First stop band of a dielectric stack of two layers

An infinite stack of period 1 has thicknesses d = 0.1 and 0.9 and permittivities ε = 1 and 6. Let ν be the period over the vacuum wavelength, and λ = (2πν)². At normal incidence −(p u′)′ = λ w u, with p = 1 and w = ε. Bound the edges ν₁ and ν₂ of the first gap.

Bounds are rounded outwards (lower ones down, upper ones up). Percentages come from the printed numbers, and those after “at least” are rounded down.

The edges are the two lowest antiperiodic eigenvalues λⱼ = 1/xⱼ, and by Hadamard's theorem the period's transfer matrix has (2 + tr T)/4 = Π(1 − λxⱼ). A layer with r = d/p, m = wd and φ² = λrm multiplies (u, pu′) by [[cos φ, r sin φ/φ], [−λm sin φ/φ, cos φ]]. The running product T is a power series with exact rational coefficients, shown here cut short and rounded:

through layer | r | m | T₁₁ | T₁₂ | T₂₁ | T₂₂
1 | 0.1 | 0.1 | 1 − 0.005λ + 4.1667×10⁻⁶λ² | 0.1 − 0.00016667λ | −0.1λ + 0.00016667λ² | 1 − 0.005λ + 4.1667×10⁻⁶λ²
2 | 0.9 | 5.4 | 1 − 2.525λ + 1.0694λ² | 1 − 0.97667λ | −5.5λ + 4.6442λ² | 1 − 2.975λ + 1.4346λ²

The full, unrounded product has
(2 + tr T)/4 ≈ 1 − 1.375 λ + 0.6259896 λ² − 0.1133951 λ³ + 0.01095786 λ⁴ − 0.0006566504 λ⁵ + …

The xⱼ are the Green's operator's eigenvalues, all positive, and Newton's identities give its traces sₙ = Σ xⱼⁿ:
s₁ = Σr Σm/4 = 1×5.5/4 = 1.375
s₂ ≈ 1.375 s₁ − 0.6259896 × 2 ≈ 0.6386458
s₃ ≈ 1.375 s₂ − 0.6259896 s₁ + 0.1133951 × 3 ≈ 0.3575876
s₄ ≈ 1.375 s₃ − 0.6259896 s₂ + 0.1133951 s₁ − 0.01095786 × 4 ≈ 0.2039841
s₅ ≈ 1.375 s₄ − 0.6259896 s₃ + 0.1133951 s₂ − 0.01095786 s₁ + 0.0006566504 × 5 ≈ 0.1172675

Since x₁ ≤ s₁, ν₁ ≥ 0.135 (Lyapunov, Krein). The ratio sₙ/sₙ₋₁ bounds x₁ from below, being a weighted mean of the xⱼ. Likewise the roots of (s₃ − xs₂)(s₅ − xs₄) = (s₄ − xs₃)² are Ritz values, and bound x₁ and x₂ from below. From these s₂ to s₅, x² − 0.811001x + 0.134691 ≈ 0, so x₁ ≥ 0.57795 and x₂ ≥ 0.233. Each leaves less of s₅ for the other: x₁⁵ + x₂⁵ ≤ s₅, with x₂ ≤ x₁, gives x₁ ≤ 0.65062 and x₂ ≤ 0.556. The exact traces confirm all four. Without rounding, in terms of ν = 1/(2π√x), and ending at other traces, against a true gap of about 0.018413 (uncertified, from the roots of 2 + tr T):

last trace | ν₁ | ν₂ | share of the gap proved
1 | ≥ 0.135 | ≥ 0.191 | none
2 | [0.178, 0.234] | ≥ 0.211 | none
3 | [0.188, 0.213] | ≥ 0.212 | none
4 | [0.194, 0.211] | [0.212, 0.711] | 5.43%
5 | [0.197, 0.210] | [0.213, 0.330] | 16.3%
6 | [0.2015, 0.2068] | [0.216, 0.236] | 50.0%
7 | [0.20389, 0.20468] | [0.2212, 0.2242] | 89.7%
8 | [0.204222, 0.204309] | [0.22247, 0.22285] | 98.6%
9 | [0.2042583, 0.2042674] | [0.222650, 0.222697] | 99.8%

Nine traces take 17 ms and forbid 0.2042674 < ν < 0.222650, a band 8.6% as wide as its central frequency. By their upper bounds, the two edges supply at least 44% and 37% of s₁, and 62% and 37% of s₃. The travel time is Σ√(rm) ≈ 0.100 + 2.20, so Bragg's condition gives ν ≈ 0.217, inside the gap.